A ground-state bootstrap for a spin-½ chain with XZX, ZXZ and XZ terms

Each site n ∈ ℤ has a spin ½, with Pauli matrices Xₙ, Yₙ, Zₙ, and

H = Σₙ [XₙZₙ₊₁Xₙ₊₂ + ZₙXₙ₊₁Zₙ₊₂ − 1.5 XₙZₙ₊₁].

Without a trial state, bound ⟨XₙZₙ₊₁⟩ and the energy per site, e, in every translation-invariant ground state.

Bounds are rounded outwards (lower ones down, upper ones up). Widths and percentages come from the printed bounds.

A ground state is stationary and no local operator A can lower its energy, so ⟨[H, A]⟩ = 0 and ⟨A†[H, A]⟩ ≥ 0. Here

[H, Xₙ] = 2i(−1.5Xₙ₋₁Yₙ + Zₙ₋₂Xₙ₋₁Yₙ + Xₙ₋₁YₙXₙ₊₁ + YₙXₙ₊₁Zₙ₊₂),
[H, Yₙ] = 2i(1.5Xₙ₋₁Xₙ − 1.5ZₙZₙ₊₁ + Xₙ₋₂Zₙ₋₁Zₙ − Zₙ₋₂Xₙ₋₁Xₙ − Xₙ₋₁XₙXₙ₊₁ + Zₙ₋₁ZₙZₙ₊₁ − XₙXₙ₊₁Zₙ₊₂ + ZₙZₙ₊₁Xₙ₊₂),
[H, Zₙ] = 2i(1.5YₙZₙ₊₁ − Xₙ₋₂Zₙ₋₁Yₙ − Zₙ₋₁YₙZₙ₊₁ − YₙZₙ₊₁Xₙ₊₂).

A semidefinite program over locally translation-invariant density matrices on four spins gives only ⟨XₙZₙ₊₁⟩ ≥ −0.708. Each line adds one equation, or the real part of one inequality, rescaled and with its strings translated to the origin. It was picked for its gain and brevity, from up to 12 violated ones tried at that step. Its value at the previous optimum and the program's new bound follow. Any last steps that gained almost nothing are left out.
- A = Z₁ − iY₁Z₂: ⟨2X₁ + 2Z₁ + 6X₁Z₂ − 5X₁Z₂X₃ − 3Z₁X₂Z₃ + 2X₁Z₂Z₄⟩ ≥ 3 (was −4.24), and now ⟨XₙZₙ₊₁⟩ ≥ −0.494.
- A = X₁Y₂ − 3iX₁Z₂: ⟨18Z₁ + 63X₁Z₂ − 12Z₁X₂ − 4X₁Z₂X₃ − 24Z₁X₂Z₃ − 12Z₁X₂Z₃X₄⟩ ≥ 0 (was −18.75), and now ⟨XₙZₙ₊₁⟩ ≥ −0.449.
- A = 3X₁Z₂ − iY₁Z₂: ⟨18X₁ + 63X₁Z₂ − 12Z₁X₂ − 24X₁Z₂X₃ − 4Z₁X₂Z₃ − 12Z₁X₂Z₃X₄⟩ ≥ 0 (was −7.03), and now ⟨XₙZₙ₊₁⟩ ≥ −0.420.
- A = 3X₁Z₂ + Y₁Y₂: ⟨30X₁Z₂ + 9X₁X₃ + 9Z₁Z₃ − 11X₁Z₂X₃ − 11Z₁X₂Z₃ − 6Z₁X₂X₄ − 6Z₁Z₃X₄⟩ ≥ 0 (was −1.98), and now ⟨XₙZₙ₊₁⟩ ≥ −0.417.

Starting afresh from ⟨XₙZₙ₊₁⟩ ≤ 0.708:
- A = Y₁X₂ − 2iZ₁X₂ − Z₁Y₂: ⟨5X₁Z₂ + 2X₁Y₂Y₃ + 9X₁Z₂X₃ + 2Y₁Y₂Z₃ + 9Z₁X₂Z₃ + 2X₁Z₂Z₄ + 2X₁X₃Z₄ + 8X₁Z₂X₃Z₄⟩ ≤ 0 (was 11.54), and now ⟨XₙZₙ₊₁⟩ ≤ 0.677.
- A = Z₁Y₂: ⟨2Z₁Z₂ + 2X₁Z₃ − 3Z₁Z₂Z₃ − 2X₁Z₂Y₃Y₄ − 2Z₁X₂X₃Z₄ + 2Z₁Z₂Z₃X₄⟩ = 0 (was −1.42), and now ⟨XₙZₙ₊₁⟩ ≤ 0.672.

Starting afresh from e ≤ 1.910:
- A = 3Y₂ − iX₁X₂: ⟨6X₁ + 6Z₁ + 30X₁Z₂ + 6X₁Y₂Y₃ − 29X₁Z₂X₃ + 6Y₁Y₂Z₃ − 31Z₁X₂Z₃ + 6X₁X₃Z₄⟩ ≥ 9 (was −59.22), and now e ≤ 0.249.
- A = Z₁ − iY₁Z₂: ⟨2X₁ + 2Z₁ + 6X₁Z₂ − 5X₁Z₂X₃ − 3Z₁X₂Z₃ + 2X₁Z₂Z₄⟩ ≥ 3 (was −2.16), and now e ≤ 0.018.
- A = 2Y₁X₂ − iZ₁X₂ − Z₁Y₂: ⟨3X₁Z₂ − 8X₁Y₂Y₃ − 24X₁Z₂X₃ − 8Y₁Y₂Z₃ − 30Z₁X₂Z₃ − 8X₁Z₂Z₄ − 8X₁X₃Z₄ − 12X₁Z₂X₃Z₄⟩ ≥ 0 (was −21.25), and now e ≤ −0.025.

The state may be averaged over complex conjugation and over the Pauli strings that commute with H, which settles many equations. With the remaining ones that fit the window (for single strings A within it), and the inequalities of all A on k adjacent spins, the bounds are as follows. Widths are those of e, relative to the estimate |e| ≈ 2.04438 from the trial state below.

spins | k | equations | ⟨XₙZₙ₊₁⟩ | e | width / |e| | time
3 | 1 | 1 | −0.574 to 0.708 | −2.415 to 0.274 | 132% | 0.05 s
4 | 2 | 5 | −0.350 to 0.643 | −2.232 to −0.348 | 92% | 0.08 s
5 | 3 | 22 | 0.105 to 0.614 | −2.0848 to −0.775 | 64% | 1 s
6 | 3 | 92 | 0.154 to 0.609 | −2.083 to −0.850 | 60% | 18 s

A matrix-product state of bond dimension 32 has ⟨XₙZₙ₊₁⟩ = 0.6046 and proves e ≤ −2.04438. On five spins:

conditions | ⟨XₙZₙ₊₁⟩
equations only | −0.667 to 0.667
equations, k = 1 | −0.458 to 0.667
equations, k = 2 | −0.290 to 0.624
equations, k = 3 | 0.105 to 0.614
e ≤ −2.04438 only | 0.518 to 0.639
equations, k = 3, e ≤ −2.04438 | 0.549 to 0.613

The interval from commutators, of width 0.509, is 4.2 times wider than the one from the trial energy, of width 0.121. On five spins positivity alone gives e ≥ −2.0911, and commutators raise that to −2.0848, closing about 13% of its gap to −2.04438. Without a trial state, the best bounds are 0.154 ≤ ⟨XₙZₙ₊₁⟩ ≤ 0.609 and −2.083 ≤ e ≤ −0.850. They come from the first table's row for six spins. The programs' certificates are not printed.